Ground-state conditions on ⟨ZZ⟩ for the transverse-field Ising ferromagnet on the staggered dimer square lattice, J = (−1, −0.3, −0.4), h = 1.5

Spins 1/2 with Pauli matrices X, Y, Z sit on the infinite staggered dimer square lattice. Its 2D cell has two sites (A1, A2), and A2(−1,1) is A2 shifted by (−1,1) cells. Each cell's four bonds form three symmetry classes:
class 1, J₁ = −1: A1–A2 (making dimers)
class 2, J₂ = −0.3: A1–A2(−1,1) (making dimers)
class 3, J₃ = −0.4: A1–A2(−1,0), A1–A2(0,1) (making chains)
H = Σ J ZᵢZⱼ − h Σ Xᵢ counts each bond once, with h = 1.5. Bound z₃, the mean of ⟨ZZ⟩ over the class-3 bonds, from both sides, for every periodic state that has the least energy per site, e.

Bounds and ranges are rounded outwards (lower ends down, upper ends up). Widths and percentages come from the printed numbers.

Let z₁, z₂, z₃ be the means of ⟨ZZ⟩ over each class and x that of ⟨X⟩ over the sites. Then e = −0.5 z₁ − 0.15 z₂ − 0.4 z₃ − 1.5 x. A ground state is stationary, ⟨[H, O]⟩ = 0 for any local O. It is also stable, ⟨P†[H, P]⟩ ≥ 0, as no local operator P can lower its energy (Bratteli–Kishimoto–Robinson). Both conditions are linear in the state, so they survive averaging over symmetries.

Call A1 site 0 and its neighbours A2, A2(−1,1), A2(−1,0), A2(0,1) sites 1 to 4. Then
  [H, Z₀]/2i = 1.5 Y₀
  [H, Y₀]/2i = −1.5 Z₀ + X₀Z₁ + 0.3 X₀Z₂ + 0.4 X₀Z₃ + 0.4 X₀Z₄
For P = aZ₀ + ibY₀, stability reads a²(1.5 x) + 2ab(1.5) + b²(1.5 x + z₁ + 0.3 z₂ + 0.8 z₃) ≥ 0 for all real a and b. So x > 0 and, since |⟨ZZ⟩| ≤ 1, the determinant gives 1.5 x² + 2.1 x ≥ 1.5. That alone proves x ≥ 0.520.
Stationarity of Y₀Z₁, with equivalent strings merged, is
  x + 1.5 ⟨Y₀Y₁⟩ − 1.5 z₁ + 0.3 ⟨X₀Z₁Z₂⟩ + 0.8 ⟨X₀Z₁Z₃⟩ = 0.

Any state bounds e from above. These repeat a unit along the given cell vectors, perhaps with commuting or disjoint gates on top, so that interval arithmetic can evaluate them on the infinite lattice.
optimized unit | repeated by | e ≤
two unentangled spins | (1,0) (0,1) | −1.5857
two spins with 4 commuting gates exp(−iθSᶻSᶻ), one a bond, in local axes | (1,0) (0,1) | −1.6214
one 16-site cluster | (3,−2) (1,2) | −1.6187
one 16-site cluster joined by three 4-site gates | (3,−2) (1,2) | −1.6253

The matrix ⟨P†Q⟩ over any list of operators is positive semidefinite in every state. A ground state averaged over symmetries keeps its energy, so entries can be equated under translations and 4 point operations, and many vanish or coincide by spin symmetries and time reversal. Optimizing over the remaining entries, or moments, is a semidefinite program, whose dual certificate is verified in interval arithmetic. The list is centred on A1, with 1 included, and reach is the sum of an operator's sites' distances from the centre, in bonds. This positivity uses X, Y, Z to reach 2 (39); H's own bond strings to reach 5 (36); other Pauli strings on bonds to reach 1 (32); products of spins two steps apart to reach 2 (126). Stability uses X, Y, Z to reach 2 (39); bond strings to reach 1 (36). The equations come from those short products O of two listed operators whose commutator needs no new moment. Each row minimizes and maximizes z₃, and also e where no trial energy is assumed.
row | constraints | moments | equations | z₃ | width, of the possible 2 | e | seconds for z₃
1 | positivity, and e at most the unentangled state's | 1187 | 0 | −0.010 to 0.683 | 35% | ≥ −1.6438 | 2
2 | positivity, and e at most the best trial state's | 1187 | 0 | 0.122 to 0.541 | 21% | ≥ −1.6438 | 2
3 | positivity and stationarity, with no trial state | 1187 | 29 | −0.732 to 0.732 | 73% | −1.6437 to 1.6437 | 2
4 | row 3, and stability for P on one site | 1187 | 29 | 0.026 to 0.512 | 24% | −1.6437 to −1.5096 | 2
5 | row 3, and stability for sums of one-site operators | 1236 | 45 | 0.135 to 0.453 | 16% | −1.6420 to −1.5836 | 3
6 | row 5, with bond strings in those sums | 1436 | 111 | 0.153 to 0.375 | 11% | −1.6417 to −1.6179 | 5
7 | row 6 without stationarity | 1436 | 0 | 0.140 to 0.389 | 12% | −1.6435 to −1.6160 | 5
8 | row 6, and e at most the best trial state's | 1436 | 111 | 0.167 to 0.375 | 10% | ≥ −1.6417 | 6
9 | row 8 with longer lists | 3350 | 289 | 0.174 to 0.354 | 9.0% | ≥ −1.6365 | 66

Row 9 takes X, Y, Z to reach 3 (75); three-spin products to reach 2 (162) for positivity and X, Y, Z to reach 3 (75) for stability. The trial energy alone (row 2) leaves a window of 0.419, stability and stationarity alone (row 6) leave 0.222, and together (row 8) they leave 0.208. With no wavefunction at all, the conditions prove e ≤ −1.6179, which beats the unentangled state but not the best one.

The rows' certificates aren't printed. Row 9 gives the best lower bound on e, and a trial state the best upper one. So −1.6365 ≤ e ≤ −1.6253, which is 0.0396 to 0.0508 below the unentangled state's −1.5857. Quantum Monte Carlo on 968 sites at temperature 1/10 gives an uncertified −1.6282 ± 0.0005.
The result is 0.174 ≤ z₃ ≤ 0.354, from row 9. The unentangled state has 0.490, which is ruled out, and the best trial state has 0.312. Row 8 also bounds other symmetry-averaged means:
mean | proved range
z₁ | 0.339 to 0.469
z₂ | 0.132 to 0.361
x | 0.796 to 0.909
ZZ on A1–A1(1,0) (2 steps apart) | 0.098 to 0.339
ZZ on A1–A1(1,1) (2 steps apart) | −0.013 to 0.329
ZZ on A1–A2(1,0) (3 steps apart) | 0.037 to 0.331

At other fields, row 6 needs no trial state to give:
h | z₃ | e | width of e's range, relative to its lower end
0.5 | −0.010 to 0.942 | −1.1102 to −0.7296 | 34%
1 | 0.177 to 0.744 | −1.3003 to −1.1630 | 11%
2 | 0.112 to 0.142 | −2.0934 to −2.0898 | 0.17%
2.5 | 0.087 to 0.095 | −2.5726 to −2.5716 | 0.039%
3.5 | 0.060 to 0.062 | −3.5510 to −3.5508 | 0.0056%